Band minimum with Raman-type spin–orbit coupling, in a rectangular lattice with plane group p2mm

A spin-½ particle in the infinite plane has H = p² + 1.5 p₁σy + 0.2 σz + V, where p₁ and p₂ are the components of −i∇ along ∇x and across it (on the side of ∇y), and

V = 0.8 C₁ − 0.8 C₂ + 0.8 C₃
C₁ = cos y
C₂ = cos x cos y
C₃ = cos 2x

The coordinates are the phases bᵢ·r of the cell's reciprocal basis, so ∇² = ∂x² + 2∂y², with energies in units of ħ²b₁²/2m. Reciprocal vectors G = (h, j) have integer entries, and |G|² = h² + 2j². Bound its least energy E₁ over all Bloch vectors.

Bounds are rounded outwards (lower ones down, upper ones up), and squared distances are rounded up. Percentages come from the printed numbers.

Term by term V ≥ −(0.8×1 + 0.8×1 + 0.8×1) = −2.4, and subdividing the cell proves V ≥ v = −1.71. First bound E₀, the least energy of p² + V, whose eigenfunction is positive and so fully symmetric.

function | t = p² | mean square
f₁ = 1 | 0 | 1
f₂ = cos x | 1 | 1/2
f₃ = cos y | 2 | 1/2
f₄ = cos x cos y | 3 | 1/4
f₅ = cos 2x | 4 | 1/2
f₆ = cos 2x cos y | 6 | 1/4
f₇ = cos 2y | 8 | 1/2
f₈ = cos x cos 2y | 9 | 1/4

C₁f₁ = f₃
C₂f₁ = f₄
C₃f₁ = f₅
Vf₁ = 0.8 f₃ − 0.8 f₄ + 0.8 f₅
C₁f₃ = (1/2) f₁ + (1/2) f₇
C₂f₃ = (1/2) f₂ + (1/2) f₈
C₃f₃ = f₆
Vf₃ = 0.4 f₁ − 0.4 f₂ + 0.8 f₆ + 0.4 f₇ − 0.4 f₈

Orthogonal to f₁ and f₃, p² + V ≥ t + v ≥ 1 − 1.71 = −0.71. So E = −0.785 is a lower bound if the Schur complement of p² + V − E on f₁ and f₃ is nonnegative. Each other function lowers that by at most the product of its couplings over t + v − E, which leaves [[a, b], [b, c]], with
a = 0.785 − 0.16/2.075 − 0.32/3.075 ≥ 0.6038
c = 1.3925 − 0.08/0.075 − 0.16/5.075 − 0.08/7.075 − 0.04/8.075 ≥ 0.278
b = 0.4
As a > 0 and ac ≥ b², E₀ ≥ −0.785. From above, f₁ + u f₃ has energy (0.8 u + u²)/(1 + 0.5 u²), and u = −0.37 gives E₀ ≤ −0.148. More functions give −0.2783 ≤ E₀ ≤ −0.2782.

Without V the least energy is min [p² − √(2.25 p² + 0.04)] = −2089/3600, so E₁ ≥ −2.291. Multiplying the minimizing spinor plane wave by that eigenfunction gives E₁ ≤ E₀ − 2089/3600 ≤ −0.858. Completing squares, H = (p₁ + 0.75σy)² + p₂² − 0.5625 + 0.2σz + V. A gauge field, even a matrix one, can't bring the kinetic energy below that of the spinor's modulus, so this diamagnetic inequality gives E₁ ≥ E₀ − 0.5625 − 0.2 ≥ −1.041. Or give a share s of p² to the spin terms and the rest to V, and add the two parts' least energies. These rows include the best of s = 0.1, 0.2, …, 0.9:

s | spin part ≥ | lattice part ≥ | E₁ ≥
0.5 | −1.134 | −0.495 | −1.629
0.7 | −0.817 | −0.682 | −1.499
0.9 | −0.641 | −1.047 | −1.688

V's symmetries, with the spin turned to match and time reversed for each reflection, leave 1/4 of the zone, a quadrilateral with corners Γ = (0, 0), X = (1/2, 0), Y = (0, 1/2) and S = (1/2, 1/2). Keep 86 spinor waves, and use H ≥ p² − 1.5 |p| − 1.91 on the rest, with |p| ≥ |G| − max |k|, in a Schur complement at energy 0.8, to get a lower matrix. Cut the domain into cells, and let μ be the lower matrix's least eigenvalue at k, which is at most the lowest band there. For any point c, μ − |k − c|² is concave in k, so its least value at the corners bounds the whole cell. With rounded entries, eight triangles give E₁ ≥ −0.877:

corners | μ there | c | squared distance to c | least difference
Γ, (0, 1/4), (1/4, 1/4) | −0.841, −0.759, −0.786 | (0.09, 0.09) | 0.025, 0.060, 0.077 | −0.866
Γ, (1/4, 0), (1/8, 1/8) | −0.841, −0.867, −0.835 | (0.18, 0) | 0.033, 0.005, 0.035 | −0.874
(0, 1/4), Y, (1/4, 1/4) | −0.759, −0.644, −0.786 | (0.18, 0.26) | 0.033, 0.148, 0.006 | −0.792
(1/8, 1/8), (1/4, 0), (1/4, 1/4) | −0.835, −0.867, −0.786 | (0.25, 0.04) | 0.031, 0.004, 0.089 | −0.875
(1/4, 0), X, (1/4, 1/4) | −0.867, −0.830, −0.786 | (0.3, 0.04) | 0.006, 0.044, 0.091 | −0.877
(1/4, 1/4), Y, S | −0.786, −0.644, −0.647 | (0.25, 0.3) | 0.005, 0.143, 0.143 | −0.791
(1/4, 1/4), X, (1/2, 1/4) | −0.786, −0.830, −0.753 | (0.4, 0.1) | 0.068, 0.030, 0.055 | −0.860
(1/4, 1/4), (1/2, 1/4), S | −0.786, −0.753, −0.647 | (0.31, 0.27) | 0.005, 0.037, 0.142 | −0.791

Ritz's value at (1/4, 0) gives E₁ ≤ −0.86673. The slack is the distance to the best upper bound, as a share of E₀ − E₁ ≈ 0.589. Now bisect the worst cell repeatedly, each half keeping its parent's bound if that is better. Here the corner values and distances aren't rounded.

method | E₁ ≥ | slack | time
diamagnetic | −1.041 | 30% | –
sharing, s = 0.7 | −1.499 | 107% | –
two triangles | −0.948 | 14% | 15 ms
eight triangles | −0.8733 | 1.1% | 86 ms
30 triangles | −0.86698 | 0.042% | 0.3 s

So −0.86698 ≤ E₁ ≤ −0.86673. At Γ the band is at least −0.841, so the minimum isn't there. The spin terms gain between 1.01 and 1.02 times what they do without V. At other couplings:

spin–orbit terms times | E₀ − E₁ | without V | a near-best k
0.5 | [0.227, 0.228] | 0.212 | (0.27, 0)
1 | [0.588, 0.589] | 0.580 | (0.25, 0)
1.5 | [1.291, 1.292] | 1.274 | (0, 0)